Casimir bounds for a Heisenberg magnet in a field on an infinite ladder with crossed diagonals

Site i has spin sᵢ and spin vector Sᵢ (ħ = 1). H is the sum of h over all shifts of the site numbers by multiples of 2. Enclose the ground-state energy per cell, e₀, for
  (a) h = 3S₁·S₂ + 2S₁·S₃ + 2S₁·S₄ + 2S₂·S₃ + 2S₂·S₄ − 6(S₁ᶻ + S₂ᶻ), with all spins 1/2
  (b) h = S₁·S₂ + S₁·S₃ + S₁·S₄ + S₂·S₃ + S₂·S₄ − 9(S₁ᶻ + S₂ᶻ), with all spins 3/2

Bounds are rounded outwards (lower ones down, upper ones up). Percentages come from the rounded numbers as printed.

(a) Giving each term its own lowest eigenvalue, e₀ ≥ −57/4. Larger blocks can do better, and the addition of angular momenta solves some of them. Translates of a term count as the same term.

If the spins of two groups of sites add up to p ≥ q, the scalar product of their spin vectors is at least −q(p + 1). Two groups of sites whose spins add up to p and q have, at total spin S, a scalar product of at least [S(S+1) − p(p+1) − q(q+1)]/2. When a block's field μ equals one of its allowed values of S, S(S+1)/2 − μS is least there. Allowing single bonds to take shares of the field, write h as the sum of the left sides in
  2S₃·S₁ ≥ −2·(1/2)·(3/2) = −3/2
  S₃·S₂ ≥ −(1/2)·(3/2) = −3/4
  S₃·S₂ − (S₂ + S₃)ᶻ ≥ (2 − 2·(3/4))/2 − 1 = −3/4
  3[S₁·S₂ − (S₁ + S₂)ᶻ] ≥ 3[(2 − 2·(3/4))/2 − 1] = −9/4
  2[S₁·S₄ − (S₁ + S₄)ᶻ] ≥ 2[(2 − 2·(3/4))/2 − 1] = −3/2
  2S₄·S₂ ≥ −3/2
The shared terms add up: 1 + 1 = 2 for S₂·S₃; −1 − 3 − 2 = −6 for S₁ᶻ, S₂ᶻ. So e₀ ≥ −33/4 = −8.25.

Allowing stars (a site with some of its neighbours), write h as the sum of the left sides in
  S₃·S₁ − (S₁ + S₃)ᶻ ≥ −3/4
  S₃·S₂ − (S₂ + S₃)ᶻ ≥ −3/4
  2[S₁·S₂ − (S₁ + S₂)ᶻ] ≥ −3/2
  S₁·S₄ − (S₁ + S₄)ᶻ ≥ −3/4
  S₄·S₂ − (S₂ + S₄)ᶻ ≥ −3/4
  (1/2)S₃·(S₁ + S₂ + S₄ + S₅ + S₆) ≥ −(1/2)·(1/2)·(7/2) = −7/8
  (1/2)S₄·(S₁ + S₂ + S₃ + S₅ + S₆) ≥ −7/8
Here 1 + (1/2)·2 = 2 for S₁·S₃, S₂·S₄; −1·2 − 1 − 2 − 1 = −6 for S₁ᶻ; 1 + 1/2 + 1/2 = 2 for S₂·S₃, S₁·S₄; −1 − 2 − 1 − 1·2 = −6 for S₂ᶻ; 2 + 1/2 + 1/2 = 3 for S₁·S₂. So e₀ ≥ −25/4 = −6.25.

Over all pairs of a group with total spin S, Σ Sᵢ·Sⱼ = [S(S+1) − Σ sᵢ(sᵢ+1)]/2. Allowing fully connected groups, write h as the sum of the left sides in
  −S₁·S₂ ≥ −1/4
  S₁·S₂ + S₁·S₃ + S₁·S₄ + S₂·S₃ + S₂·S₄ + S₃·S₄ − (S₁ + S₂ + S₃ + S₄)ᶻ ≥ (2 − 4·(3/4))/2 − 1 = −3/2
  S₁·S₂ + S₁·S₃ + S₁·S₄ + S₂·S₃ + S₂·S₄ + S₃·S₄ − 2(S₁ + S₂ + S₃ + S₄)ᶻ ≥ (6 − 4·(3/4))/2 − 4 = −5/2
Here −1 + 1·2 + 1·2 = 3 for S₁·S₂; 1 + 1 = 2 for S₁·S₃, S₁·S₄, S₂·S₃, S₂·S₄; −1·2 − 1·4 = −6 for S₁ᶻ, S₂ᶻ. So e₀ ≥ −17/4 = −4.25.

Allowing bipartite blocks (two groups with every bond between them), write h as the sum of the left sides in
  (5/8)[S₁·S₂ + S₁·S₃ + S₁·S₄ + S₂·S₃ + S₂·S₄ + S₃·S₄ − (S₁ + S₂ + S₃ + S₄)ᶻ] ≥ (5/8)[(2 − 4·(3/4))/2 − 1] = −15/16
  (7/8)[S₁·S₂ + S₁·S₃ + S₁·S₄ + S₂·S₃ + S₂·S₄ + S₃·S₄ − 2(S₁ + S₂ + S₃ + S₄)ᶻ] ≥ (7/8)[(6 − 4·(3/4))/2 − 4] = −35/16
  (1/6)[(S₃ + S₄)·(S₁ + S₅ + S₆) − (3/2)(S₁ + S₃ + S₄ + S₅ + S₆)ᶻ] ≥ (1/6)[(15/4 − 2 − 15/4)/2 − 9/4] = −13/24
  (1/6)[(S₃ + S₄)·(S₂ + S₅ + S₆) − (3/2)(S₂ + S₃ + S₄ + S₅ + S₆)ᶻ] ≥ −13/24
Here (5/8)·2 + (7/8)·2 = 3 for S₁·S₂; 5/8 + 7/8 + (1/6)·2 + 1/6 = 2 for S₁·S₃, S₁·S₄; 5/8 + 7/8 + 1/6 + (1/6)·2 = 2 for S₂·S₃, S₂·S₄; −(5/8)·2 − (7/8)·4 − (1/6)·(9/2) − (1/6)·3 = −6 for S₁ᶻ; −(5/8)·2 − (7/8)·4 − (1/6)·3 − (1/6)·(9/2) = −6 for S₂ᶻ. So e₀ ≥ −101/24 ≥ −4.2084.

For an upper bound, take the state, repeated every four sites, with
  the singlet S₁·S₂ = −3/4
  S₃ᶻ = S₄ᶻ = 1/2
A bond between separate factors of the state gives ⟨Sᵢᶻ⟩⟨Sⱼᶻ⟩. Two cells give e₀ ≤ [3·(−3/4) + 3·(1/2)·(1/2) − 6]/2 = −15/4 = −3.75.

Hence −4.2084 ≤ e₀ ≤ −3.75, a gap of 12% of the trial energy's depth below the spectrum's mean (at 0). A ring of 12 sites gives −3.750 (uncertified).

(b) Term by term, e₀ ≥ −183/4.

Allowing single bonds to take shares of the field, write h as the sum of the left sides in
  S₃·S₁ − 2(S₁ + S₃)ᶻ ≥ (6 − 2·(15/4))/2 − 4 = −19/4
  S₃·S₂ − 2(S₂ + S₃)ᶻ ≥ −19/4
  S₁·S₂ − 2(S₁ + S₂)ᶻ ≥ −19/4
  S₁·S₄ − (S₁ + S₄)ᶻ ≥ (2 − 2·(15/4))/2 − 1 = −15/4
  S₄·S₂ − 2(S₂ + S₄)ᶻ ≥ −19/4
Here −1·4 − 1·2 − 1·2 − 1 = −9 for S₁ᶻ; −1·2 − 1·2 − 1 − 1·4 = −9 for S₂ᶻ. So e₀ ≥ −91/4 = −22.75.

Allowing stars, write h as the sum of the left sides in
  (9/10)[S₃·S₁ − 2(S₁ + S₃)ᶻ] ≥ (9/10)[(6 − 2·(15/4))/2 − 4] = −171/40
  (9/10)[S₃·S₂ − 2(S₂ + S₃)ᶻ] ≥ −171/40
  (9/10)[S₁·S₂ − 2(S₁ + S₂)ᶻ] ≥ −171/40
  (9/10)[S₁·S₄ − 2(S₁ + S₄)ᶻ] ≥ −171/40
  (9/10)[S₄·S₂ − 2(S₂ + S₄)ᶻ] ≥ −171/40
  (1/20)S₃·(S₁ + S₂ + S₄ + S₅ + S₆) ≥ −(1/20)·(3/2)·(17/2) = −51/80
  (1/20)S₄·(S₁ + S₂ + S₃ + S₅ + S₆) ≥ −51/80
Here 9/10 + (1/20)·2 = 1 for S₁·S₃, S₂·S₄; −(9/10)·4 − (9/10)·2 − (9/10)·2 − (9/10)·2 = −9 for S₁ᶻ; 9/10 + 1/20 + 1/20 = 1 for S₂·S₃, S₁·S₂, S₁·S₄; −(9/10)·2 − (9/10)·2 − (9/10)·2 − (9/10)·4 = −9 for S₂ᶻ. So e₀ ≥ −22.65.

Allowing fully connected groups, write h as the sum of the left sides in
  −S₁·S₂ ≥ −9/4
  (1/2)[S₁·S₂ + S₁·S₃ + S₁·S₄ + S₂·S₃ + S₂·S₄ + S₃·S₄ − 4(S₁ + S₂ + S₃ + S₄)ᶻ] ≥ (1/2)[(20 − 4·(15/4))/2 − 16] = −27/4
  (1/2)[S₁·S₂ + S₁·S₃ + S₁·S₄ + S₂·S₃ + S₂·S₄ + S₃·S₄ − 5(S₁ + S₂ + S₃ + S₄)ᶻ] ≥ (1/2)[(30 − 4·(15/4))/2 − 25] = −35/4
Here −1 + (1/2)·2 + (1/2)·2 = 1 for S₁·S₂; 1/2 + 1/2 = 1 for S₁·S₃, S₁·S₄, S₂·S₃, S₂·S₄; −(1/2)·8 − (1/2)·10 = −9 for S₁ᶻ, S₂ᶻ. So e₀ ≥ −71/4 = −17.75. Allowing bipartite blocks gains nothing.

For an upper bound, take the state, repeated every four sites, with
  S₂ + S₅ (spin 3) and S₃ coupled to spin 7/2 up, with scalar product 0 and ⟨S₂ᶻ⟩ = ⟨S₅ᶻ⟩ = 4/3, ⟨S₃ᶻ⟩ = 5/6
  S₄ᶻ = 3/2
In a group of sites at its largest spin p, Sᵢ acts as sᵢ/p times the group's spin, and an inner bond gives sᵢsⱼ. The moments follow from a rule: if spins p and q are coupled to total spin S with Sᶻ = S, the first has the mean z component [S(S+1) + p(p+1) − q(q+1)]/(2S + 2). Two cells give e₀ ≤ [(4/3)·(4/3) + (4/3)·(5/6) + (4/3)·(3/2) + (4/3)·(3/2) + (5/6)·(3/2) + (5/6)·(4/3) + (3/2)·(4/3) + (3/2)·(4/3) − 9·5]/2 = −127/8 = −15.875.

Hence −17.75 ≤ e₀ ≤ −15.875, a gap of 12% of the trial energy's depth below the spectrum's mean (at 0).